Casimir bounds for a Heisenberg magnet on a graph of six sites and seven bonds

Site i has spin sᵢ and spin vector Sᵢ (ħ = 1). Enclose the lowest eigenvalue E₀ of
  (a) H = S₁·S₂ + S₁·S₃ + S₂·S₃ + S₂·S₄ + S₃·S₅ + S₄·S₅ + S₄·S₆, with spin 1/2 on sites 1, 2, 3 and 4; 1 on sites 5 and 6
  (b) H = S₁·S₂ + S₁·S₃ + S₂·S₃ + S₂·S₄ + S₃·S₅ + S₄·S₅ + S₄·S₆, with all spins 1
  (c) H = 2S₁·S₂ + 3S₁·S₃ + 2S₂·S₃ + 2S₂·S₄ + 2S₃·S₅ + 2S₄·S₅ + 3S₄·S₆, with all spins 1/2

(a) Giving each term its own lowest eigenvalue, E₀ ≥ −6. Larger blocks can do better, and the addition of angular momenta solves some of them.

If the spins of two groups of sites add up to p ≥ q, the scalar product of their spin vectors is at least −q(p + 1). Allowing stars (a site with some of its neighbours), write H as the sum of the left sides in
  S₁·S₂ ≥ −(1/2)·(3/2) = −3/4
  S₃·(S₁ + S₂ + S₅) ≥ −(1/2)·3 = −3/2
  S₄·(S₂ + S₅ + S₆) ≥ −(1/2)·(7/2) = −7/4
So E₀ ≥ −4.

Over all pairs of a group with total spin S, Σ Sᵢ·Sⱼ = [S(S+1) − Σ sᵢ(sᵢ+1)]/2. Allowing fully connected groups, write H as the sum of the left sides in
  S₃·S₅ ≥ −(1/2)·2 = −1
  S₄·(S₂ + S₅ + S₆) ≥ −7/4
  S₁·S₂ + S₁·S₃ + S₂·S₃ ≥ (3/4 − 3·(3/4))/2 = −3/4
So E₀ ≥ −7/2 = −3.5. Allowing bipartite blocks (two groups with every bond between them) gains nothing.

For an upper bound, take the state with
  S₅ + S₆ (spin 2) and S₃ + S₄ (spin 1) coupled to spin 1 up, with scalar product −3 and ⟨S₃ᶻ⟩ = ⟨S₄ᶻ⟩ = −1/4, ⟨S₅ᶻ⟩ = ⟨S₆ᶻ⟩ = 3/4
  the singlet S₁·S₂ = −3/4
In a group of sites at its largest spin p, Sᵢ acts as sᵢ/p times the group's spin, and an inner bond gives sᵢsⱼ. The moments follow from a rule: if spins p and q are coupled to total spin S with Sᶻ = S, the first has the mean z component [S(S+1) + p(p+1) − q(q+1)]/(2S + 2). A bond between separate factors of the state gives ⟨Sᵢᶻ⟩⟨Sⱼᶻ⟩. This gives ⟨H⟩ = −3/4 − 3/4 − 3/4 − 3/4 = −3.

Hence −3.5 ≤ E₀ ≤ −3, a gap of 17% of the trial energy's depth below the spectrum's mean (at 0). Numerically (uncertified) E₀ ≈ −3.2812, so the upper bound has 56% of the slack.

(b) Term by term, E₀ ≥ −14.

Allowing stars, write H as the sum of the left sides in
  S₁·S₂ ≥ −1·2 = −2
  S₃·(S₁ + S₂ + S₅) ≥ −1·4 = −4
  S₄·(S₂ + S₅ + S₆) ≥ −4
So E₀ ≥ −10.

Allowing fully connected groups, write H as the sum of the left sides in
  S₃·S₅ ≥ −2
  S₄·(S₂ + S₅ + S₆) ≥ −4
  S₁·S₂ + S₁·S₃ + S₂·S₃ ≥ (0 − 3·2)/2 = −3
So E₀ ≥ −9. Allowing bipartite blocks gains nothing.

For an upper bound, take the state with
  S₁ + S₃ + S₄ (spin 3) and S₂ + S₅ + S₆ (spin 3) coupled to spin 0, with scalar product −12
This gives ⟨H⟩ = −4/3 + 1 − 4/3 − 4/3 − 4/3 − 4/3 − 4/3 = −7.

Hence −9 ≤ E₀ ≤ −7, a gap of 29% of the trial energy's depth below the spectrum's mean (at 0). Numerically E₀ ≈ −7.6410, so the lower bound has 68% of the slack.

(c) Term by term, E₀ ≥ −12.

Allowing stars, write H as the sum of the left sides in
  S₁·S₂ ≥ −(1/2)·(3/2) = −3/4
  S₄·S₆ ≥ −3/4
  S₁·(S₂ + S₃) ≥ −1
  2S₃·(S₁ + S₂ + S₅) ≥ −2·(1/2)·(5/2) = −5/2
  2S₄·(S₂ + S₅ + S₆) ≥ −5/2
The shared terms add up: 1 + 1 = 2 for S₁·S₂; 1 + 2 = 3 for S₄·S₆, S₁·S₃. So E₀ ≥ −15/2 = −7.5.

Allowing fully connected groups, write H as the sum of the left sides in
  S₃·S₅ ≥ −3/4
  S₄·S₆ ≥ −3/4
  S₃·(S₁ + S₅) ≥ −1
  2S₄·(S₂ + S₅ + S₆) ≥ −5/2
  2[S₁·S₂ + S₁·S₃ + S₂·S₃] ≥ 2(3/4 − 3·(3/4))/2 = −3/2
Here 1 + 1 = 2 for S₃·S₅; 1 + 2 = 3 for S₄·S₆, S₁·S₃. So E₀ ≥ −13/2 = −6.5. Allowing bipartite blocks gains nothing.

For an upper bound, take 5a + b − c, where a = (1,2)(3,5)(4,6), b = (1,4)(2,3)(5,6), c = (1,5)(2,6)(3,4) are products of singlets (↑↓ − ↓↑)/√2. Between two of them, Sᵢ·Sⱼ is −3/4 or 3/4 times the overlap if their bonds link i to j in an odd or even number of steps, and otherwise 0. So
  ⟨a|H|a⟩ = (3/4)(−2 − 2 − 3) = −21/4
  ⟨a|b⟩ = −1/4, ⟨a|H|b⟩ = (−3/16)(−2 + 3 − 2 + 2 − 2 + 2 − 3) = 3/8
  ⟨a|c⟩ = 1/4, ⟨a|H|c⟩ = (3/16)(−2 + 3 − 2 + 2 − 2 + 2 − 3) = −3/8
  ⟨b|H|b⟩ = (3/4)(−2) = −3/2
  ⟨b|c⟩ = −1/4, ⟨b|H|c⟩ = (−3/16)(−2 + 3 − 2 + 2 − 2 + 2 − 3) = 3/8
  ⟨c|H|c⟩ = (3/4)(0) = 0
and ⟨H⟩ = [25·(−21/4) + 10·(3/8) − 10·(−3/8) − 3/2 − 2·(3/8)]/[25 + 10·(−1/4) − 10·(1/4) + 1 − 2·(−1/4) + 1] = −28/5 = −5.6.

Hence −6.5 ≤ E₀ ≤ −5.6, a gap of 16% of the trial energy's depth below the spectrum's mean (at 0). Numerically E₀ ≈ −5.6260, so the lower bound has 97% of the slack.